Bound states of a waveguide link with two leads

· A · ↑
· B C D
E F · ↓
G · · ·

The lettered columns are 5, 4, 5 and 4 wide, and the rows, from the top, 3, 4, 5 and 4 high. Each arrow continues its row or column to infinity. With hard walls, bound the eigenvalues λₙ of −∇² below the continuum.

Bounds are rounded outwards (lower ones down, upper ones up). Gaps and binding energies come from the printed numbers.

The leads are 4 wide, so the continuum's edge is π²/16 = 0.6168503. Cutting off the leads and separating these pieces, with Neumann conditions on all sides that aren't entirely wall, can only lower any level that lies below the edge:

piece | size | hard on | levels/π²
A | 4×3 | left, right, top | too high: (1/4)² + (1/6)² = 13/144
B | 4×4 | left | (1/8)² + 0 = 1/64; too high: (1/8)² + (1/4)² = 5/64
C | 5×4 | bottom, top | too high: 0 + (1/4)² = 1/16
D | 4×4 | right | (1/8)² + 0 = 1/64; too high: (1/8)² + (1/4)² = 5/64
EG | 5×9 | left, bottom, top | (1/10)² + (1/9)² = 181/8100; (1/10)² + (2/9)² = 481/8100; too high: (3/10)² + (1/9)² = 829/8100
F | 4×5 | right, bottom | (1/8)² + (1/10)² = 41/1600; too high: (1/8)² + (3/10)² = 169/1600

With five values below 1/16, at most five levels lie there. Hard walls around EG (5×9, with 106/2025) prove at least one.

Cut each lead off. A hard wall at the cut raises the levels. A Robin wall with the coefficient κ = √(t − ε), where t is that lead's threshold, can only lower any level that lies below the energy ε. With ε at the edge, finite elements (Lehmann–Goerisch from below, Ritz from above) bracket the count:

lead kept, in widths | Robin levels ≥ | hard levels ≤ | count | time
0 | 0.3732, 0.3849, 0.5039, 0.6520 | 0.3739, 0.5006, 0.6467 | 2 to 3 | 0.2 s
1/2 | 0.3738, 0.4692, 0.5077, 0.6518 | 0.3739, 0.4952, 0.5430, 0.6543 | 3 | 0.3 s
3/2 | 0.3738, 0.4846, 0.5140, 0.6509 | 0.3739, 0.4864, 0.5163, 0.6525 | 3 | 0.3 s

Putting ε at each level gives the lower bounds below, and trial tails that decay at the rate κ give the upper ones. Binding is the edge minus the upper bound.

n | κ | lower | upper | binding/edge | gap/binding
1 | 0.4929 | 0.373835 | 0.373840 | 39.4% | 0.0021%
2 | 0.3623 | 0.485511 | 0.485519 | 21.3% | 0.0061%
3 | 0.3189 | 0.515085 | 0.515094 | 16.5% | 0.0088%

So exactly three levels lie below the edge. The maps give the trial probabilities in percent (uncertified), with the sign of ψ, or ± where both signs matter.

n = 1, with under 1% in the leads:
 · <1  ·  ·
 ·  6  1 <1
55 27  ·  ·
11  ·  ·  ·

n = 2, with 12% in the leads:
  ·  +2   ·   ·
  · +21 +21 +33
 −5  +3   ·   ·
 −3   ·   ·   ·

n = 3, with 12% in the leads:
  ·  +3   ·   ·
  · +30  ±8 −27
 −7  +8   ·   ·
 −5   ·   ·   ·